Ground-state energy of a 1:2:1 mixture of parallel dipoles with Z = 1, 2 and 4 in 2 dimensions

Classical parallel dipoles of the species P, Q and R, with moments Z = 1, 2 and 4, fill a plane in the proportions 1:2:1. The pair energy is Z_i Z_j/r³. The dipoles are normal to the plane, and there is one per unit area on average. Bound E₀, the infimum of the energy per formula unit PQ₂R over all periodic arrangements, with any cell.

Bounds are rounded outwards (lower ones down, upper ones up). Gaps and other differences come from the printed bounds.

Write 1/r³ = (2/√π) ∫ √τ exp(−τr²) dτ. Each Gaussian is nonnegative and so is its transform, so it contributes at least the larger of 0 and ½[(81/4)π/τ − 25], from the mean density and ΣZ² = 25. They cross at τ = (81/100)π. Integrating gives Onsager's smearing bound, E₀ ≥ (4π/3) × 25 × (81/100)^(3/2) ≥ 76.34.

A crystal with the energy ε per particle at density 1 has ερ^(3/2) at density ρ. Coexisting crystals at equal pressure then have the mean energy ⟨ε^(2/5)⟩^(5/2), so the table gives ε^(2/5). It has the pure crystals and the best compounds tried (overall or for this composition), whose free parameters are tuned within a range.
formula | structure type | if unmixed | change | value, at most
P | triangular | – | – | 1.816362
Q | triangular | – | – | 3.162470
R | triangular | – | – | 5.506180
PR | checkerboard | 3.661271 | −0.023 | 3.638550
PR | alternating rows (b/a = 1.3) | 3.661271 | −0.015 | 3.645834
PR₂ | double rows (b/a = 3.85) | 4.276241 | −0.015 | 4.260952
PR₂ | snub square | 4.276241 | −0.010 | 4.265966
P₂R | double rows (b/a = 2.58) | 3.046301 | −0.027 | 3.019092
P₂R | centred honeycomb | 3.046301 | −0.022 | 3.024315
Q₂R | centred honeycomb | 3.943707 | −0.0052 | 3.938463
P₄R | squares in squares | 2.554326 | −0.023 | 2.531589
The lowest combination with the right composition is Q + (1/2) Q₂R + (1/2) P₂R, with E ≤ 85.244. Here Q₂R is p6mm with a = 2.003, R at (0, 0), Q at (1/3, 2/3). Here P₂R is c2mm with a = 1.437 and b/a = 2.58, P at (0, 0.298), R at (0, 0).

More generally, replace each pair energy by a smooth h_ij(r) that is no larger. If the matrix of Fourier transforms ĥ_ij(k) is positive semidefinite, the sum of h over all pairs and self-pairs is a sum of squares over k, so keeping k = 0 alone gives E₀ ≥ [Σ n_i n_j ĥ_ij(0)/4 − Σ n_i h_ii(0)]/2, where n = 1, 2, 1. A semidefinite program takes h_ij as a Gaussian-smoothed pair energy plus a polynomial in r² times a Gaussian, and interval arithmetic verifies it. Its dual is the relaxed optimum, a set of neighbour shells (uncertified, and counted only above 0.02 neighbours) that no crystal need have. The table has the nearest shell of the pairs with R. Gaps are relative to the size of the upper bound.
method | R around P | R around Q | R around R | lower bound | gap | seconds (per Gaussian width)
Gaussians | – | – | – | 76.34 | 10% | –
degree 3 | 3.54 at 1.09 | 2.12 at 1.22 | – | 84.529 | 0.84% | 1.1
degree 7 | 2.71 at 1.07 | 2.31 at 1.19 | 6.5 at 2.08 | 84.916 | 0.38% | 1.8
degree 15 | 2.85 at 1.06 | 2.2 at 1.19 | 5.72 at 2.03 | 84.945 | 0.35% | 4.7
degree 25 | 2.87 at 1.06 | 2.19 at 1.19 | 5.72 at 2.03 | 84.946 | 0.35% | 9.7
So 84.946 ≤ E₀ ≤ 85.244. For comparison, Q has 6 Q around Q at 1.04; Q₂R has 3 Q around Q at 1.16, 3 R around Q at 1.16 and 6 R around R at 2.00; P₂R has 2 P around P at 0.80, 2 R around P at 1.04 and 2 R around R at 1.44.

Do the species mix? For one species with Z = 1 at density 1, the same method proves an energy ε of at least 4.4463725 per particle. By scaling, a fully separated state, whatever its crystals, has E ≥ 4[Σ n (Z²ε)^(2/5)/4]^(5/2) ≥ 86.008, and the pure crystals above give E ≤ 86.009. The combination above is lower, so mixing saves between 0.764 and 1.063 per formula unit.